Free energy of a four-colour plaquette model on the square lattice

Each site of the infinite square lattice has one of the colours a, b, c, d. Counting the distinct colours in it, each 2×2 block has Boltzmann weight 2 with two colours or four colours; 1 with three colours; and is otherwise forbidden. Bound κ = lim Z^(1/N), where Z sums these weights on a rectangle of N sites with free boundaries. The free energy per site is −kT ln κ.

Bounds are rounded outwards (lower ones down, upper ones up), and the gaps between them come from the printed numbers.

Let λₙ and μₙ be the growth factors of Z per row on an open strip and on a cylinder, with rows of n sites. Building Z column by column instead uses a matrix S that is symmetric, because the weights are mirror symmetric. Rayleigh's principle for S, with half of a strip as trial vector, gives κ^(n−m) ≥ λₙ/λₘ for odd m < n, and tr Sⁿ gives κⁿ ≤ μₙ for even n (Calkin–Wilf).

Each growth factor is the top eigenvalue of a transfer matrix T. Rows equivalent under spatial symmetry or any permutation of the states form one class. Entry (i, j) sums the weights of all rows of class j that can follow one of class i. Rows that are forbidden, or that nothing can follow, are left out.

Strip of 1, on a alone: λ₁ = 4.
Strip of 2, on aa, ab: T = [6 18; 6 16], so λ₂ = 11 + √133 ≈ 22.533.
Cylinder of 2, joined both ways round, on aa, ab: T = [12 30; 10 24], so μ₂ = 18 + 4√21 ≈ 36.330.
Strip of 3, on aaa, aab, aba, abc: T = [12 48 30 54; 8 52 24 48; 10 48 24 40; 9 48 20 44] maps (13, 12, 11, 11) to (1656, 1520, 1410, 1397), so 1520/12 ≤ λ₃ ≤ 1410/11. Numerically, λ₃ ≈ 127.10.
Cylinder of 3, on aaa, aab, abc: T = [24 108 78; 12 112 60; 13 90 64] maps (24, 21, 19) to (4326, 3780, 3418), so 3418/19 ≤ μ₃ ≤ 4326/24. Numerically, μ₃ ≈ 179.99.
Strip of 4, on aaaa, aaab, aaba, aabb, aabc, abab, abac, abba, abbc, abca, abcd: T = [24 96 72 24 168 54 180 36 60 78 72; 16 80 80 40 144 40 152 32 64 72 72; 12 80 74 36 130 36 132 38 74 60 60; 8 80 72 40 136 36 144 42 86 72 76; 14 72 65 34 141 30 126 37 75 66 66; 18 80 72 36 120 40 112 36 60 48 56; 15 76 66 36 126 28 120 30 66 56 52; 12 64 76 42 148 36 120 36 60 60 72; 10 64 74 43 150 30 132 30 66 66 60; 13 72 60 36 132 24 112 30 66 64 56; 12 72 60 38 132 28 104 36 60 56 68] maps (14, 13, 12, 13, 12, 11, 11, 12, 12, 11, 11) to (10152, 9320, 8636, 9312, 8558, 8032, 7938, 8554, 8539, 7858, 7870), so 8539/12 ≤ λ₄ ≤ 8032/11. Numerically, λ₄ ≈ 716.90.
Cylinder of 4, on aaaa, aaab, aabb, aabc, abab, abac, abcd: T = [48 288 48 432 102 300 96; 24 244 104 372 60 210 90; 8 208 130 392 56 180 116; 18 186 98 408 36 168 84; 34 240 112 288 72 144 72; 25 210 90 336 36 172 64; 16 180 116 336 36 128 108] maps (24, 20, 20, 18, 18, 17, 17) to (24216, 20412, 20048, 18388, 18008, 17308, 17012), so 18008/18 ≤ μ₄ ≤ 18388/18. Numerically, μ₄ ≈ 1015.8.

Each eigenvalue lies between a Rayleigh quotient and the largest ratio (Tv)ᵢ/vᵢ of a positive vector (Collatz–Wielandt), and what follows uses those enclosures unrounded, or the exact values. The table takes the best m, and gives the least gap so far in ln κ over the estimated entropy, Δ ≈ 1.30 per site. The time at n = 5 includes finding μ₅.
n | m | κ ≥ | κ ≤ | gap/Δ | time
2 | 1 | 5.6331 | 6.0275 | 5.2% | <0.01 s
3 | 1 | 5.6369 | – | 5.2% | <0.01 s
4 | 3 | 5.6404 | 5.6456 | 0.071% | <0.01 s
5 | 3 | 5.6404 | – | 0.071% | 0.03 s
6 | 5 | 5.640471 | 5.640563 | 0.0013% | 0.1 s
7 | 5 | 5.640471 | – | 0.0013% | 0.1 s
8 | 7 | 5.6404713 | 5.6404734 | 2.9×10⁻⁵% | 2 s
9 | 7 | 5.6404713 | – | 2.9×10⁻⁵% | 2 s

Parity matters here: λ₃/λ₂ = 5.64070 exceeds κ.

Altogether 5.6404713 ≤ κ ≤ 5.6404734, so 1.72996762 ≤ ln κ ≤ 1.72996800. With all weights raised to the powers 1 ∓ 0.002, μ₈ gives κ ≤ 5.6356812 and κ ≤ 5.6452726. As ln κ is convex in that power, chords to κ ≥ 5.6404713 bound its slope, the mean log weight per site: 0.42479 ≤ ⟨ln w⟩ ≤ 0.42544. So the entropy has 1.30452 ≤ ln κ − ⟨ln w⟩ ≤ 1.30518.